Quantum Max Cut on a 4-regular graph with 9 vertices and 18 edges

On 9 qubits, hᵢⱼ = (1 − SWAPᵢⱼ)/2 projects on a singlet. Bound the top eigenvalue λ of Σ hᵢⱼ over the 18 edges 1–2, 1–5, 1–8, 1–9, 2–3, 2–4, 2–6, 3–4, 3–6, 3–9, 4–5, 4–7, 5–6, 5–8, 6–7, 7–8, 7–9, 8–9.

Bounds are rounded outwards (lower ones down, upper ones up). Percentages come from the printed bounds, and the share of λ that the matching achieves is rounded down.

Any state's score bounds λ from below. A maximum cut, {1,4,6,8,9} | {2,3,5,7}, misses 1–8, 1–9, 2–3, 8–9, and scores 14/2 as a product state. Singlets on the matching 1–8, 2–6, 3–9, 4–7 leave 1/4 on the other edges, and score 4 + 14/4 = 7.5.

From above, a star of d edges has Σh ≤ (d+1)/2, so the positive parts of 2⟨h⟩ − 1 form a fractional matching. Its dual, yᵢ + yⱼ ≥ 1 with y = 1/2 on every vertex, gives λ ≤ (18 + 4.5)/2 = 11.25.

Squares of Hermitian operators are nonnegative, and expand by h² = h and {hᵢⱼ, hᵢₖ} = (hᵢⱼ + hᵢₖ − hⱼₖ)/2. Images are under the 4 symmetries generated by (4 6) and (1 9)(2 3)(5 7).
  (8 − 4(h₁₂ + h₁₉) − 2h₁₅ − 3h₁₈)² = 64 − 30(h₁₂ + h₁₉) − 17h₁₅ − 24h₁₈ − 4(h₂₅ + h₅₉) − 6(h₂₈ + h₈₉) − 8h₂₉ − 3h₅₈, weight 12, 2 images
  (7 − 4h₁₂ − 3(h₂₃ + h₂₄ + h₂₆))² = 49 − 22h₁₂ − 18(h₂₃ + h₂₄ + h₂₆) − 6(h₁₃ + h₁₄ + h₁₆) − 4.5(h₃₄ + h₃₆ + h₄₆), weight 16, 2 images
  (5 − 2(h₂₄ + h₃₄ + h₄₅ + h₄₇))² = 25 − 10(h₂₄ + h₃₄ + h₄₅ + h₄₇) − 2(h₂₃ + h₂₅ + h₂₇ + h₃₅ + h₃₇ + h₅₇), weight 36, 2 images
  (9 − 2h₁₅ − 4(h₄₅ + h₅₆ + h₅₈))² = 81 − 20h₁₅ − 36(h₄₅ + h₅₆ + h₅₈) − 4(h₁₄ + h₁₆ + h₁₈) − 8(h₄₆ + h₄₈ + h₆₈), weight 10, 2 images
  (3 − 2(h₁₅ + h₁₈ + h₅₈))² = 9 − 6(h₁₅ + h₁₈ + h₅₈), weight 53, 2 images
The weighted sum is ≥ 0, with constant 2×12×64 + 2×16×49 + 2×36×25 + 2×10×81 + 2×53×9 = 7478. Dropping non-edges, each coefficient of −h should reach 720:
  1–2, 3–9: 12×30 + 16×22 = 712, short by 8 each
  1–5, 7–9: 12×17 + 10×20 + 53×6 = 722
  1–8, 8–9: 12×24 + 12×6 + 10×4 + 53×6 = 718, short by 2 each
  1–9: 2×12×30 = 720
  2–3: 2×16×18 + 2×36×2 = 720
  2–4, 2–6, 3–4, 3–6: 16×18 + 16×4.5 + 36×10 = 720
  4–5, 4–7, 5–6, 6–7: 36×10 + 10×36 = 720
  5–8, 7–8: 12×3 + 10×36 + 53×6 = 714, short by 6 each
Since h ≤ 1, λ ≤ (7478 + 32)/720 < 10.4306.

Diagonalization certifies 9.37916 ≤ λ ≤ 9.37917. Measured from the lower end, the stars are 20% off and these squares 11%. At level k of a hierarchy, a semidefinite program finds the best sum of squares of degree-k polynomials in Paulis or swaps:
  Pauli level 1 (17 moments): λ ≤ 13.2888, 42% off
  swap level 1 (152 moments): λ ≤ 9.7019, 3.4% off
  Pauli level 2 (152 moments): λ ≤ 9.5617, 1.9% off
  swap level 1 plus products of two edges (521 moments, 0.6 s): λ ≤ 9.37917, <0.001% off

Uncertified ⟨h⟩ at swap level 1 (in brackets, the top eigenstate), for one edge of each symmetry class: 0.72 (0.82) on 1–2, 0.42 (0.51) on 1–5, 0.35 (0.22) on 1–8, 0.59 (0.47) on 1–9, 0.37 (0.45) on 2–3, 0.51 (0.43) on 2–4, 0.62 (0.63) on 4–5, 0.61 (0.56) on 5–8. The relaxation puts 12.319 on the 36 pairs within {1…9}, where a total spin ≥ 1/2 allows (9 − 1)(9 + 3)/8 = 12. That constraint alone gives 9.5284, closing 54% of the gap.

Total spin 9/2 scores 0. For each lower total spin S, the top eigenvalue, and its bound from swap level 1 with ⟨hS²⟩ = S(S+1)⟨h⟩ imposed:
  S = 7/2, irrep [8,1], dimension 9 − 1 = 8: x/2 ≈ 3.482, where x⁴ − 18x³ + 115x² − 307x + 288 = 0; bound 3.485
  S = 5/2, irrep [7,2], dimension 36 − 9 = 27: 6.078; bound 6.314
  S = 3/2, irrep [6,3], dimension 84 − 36 = 48: 8.104; bound 8.358
  S = 1/2, irrep [5,4], dimension 126 − 84 = 42: 9.379; bound 9.526
Only S = 1/2 has a bound reaching λ.

By the printed squares alone, the matching achieves 7.5/10.4306 ≥ 71.9% of λ.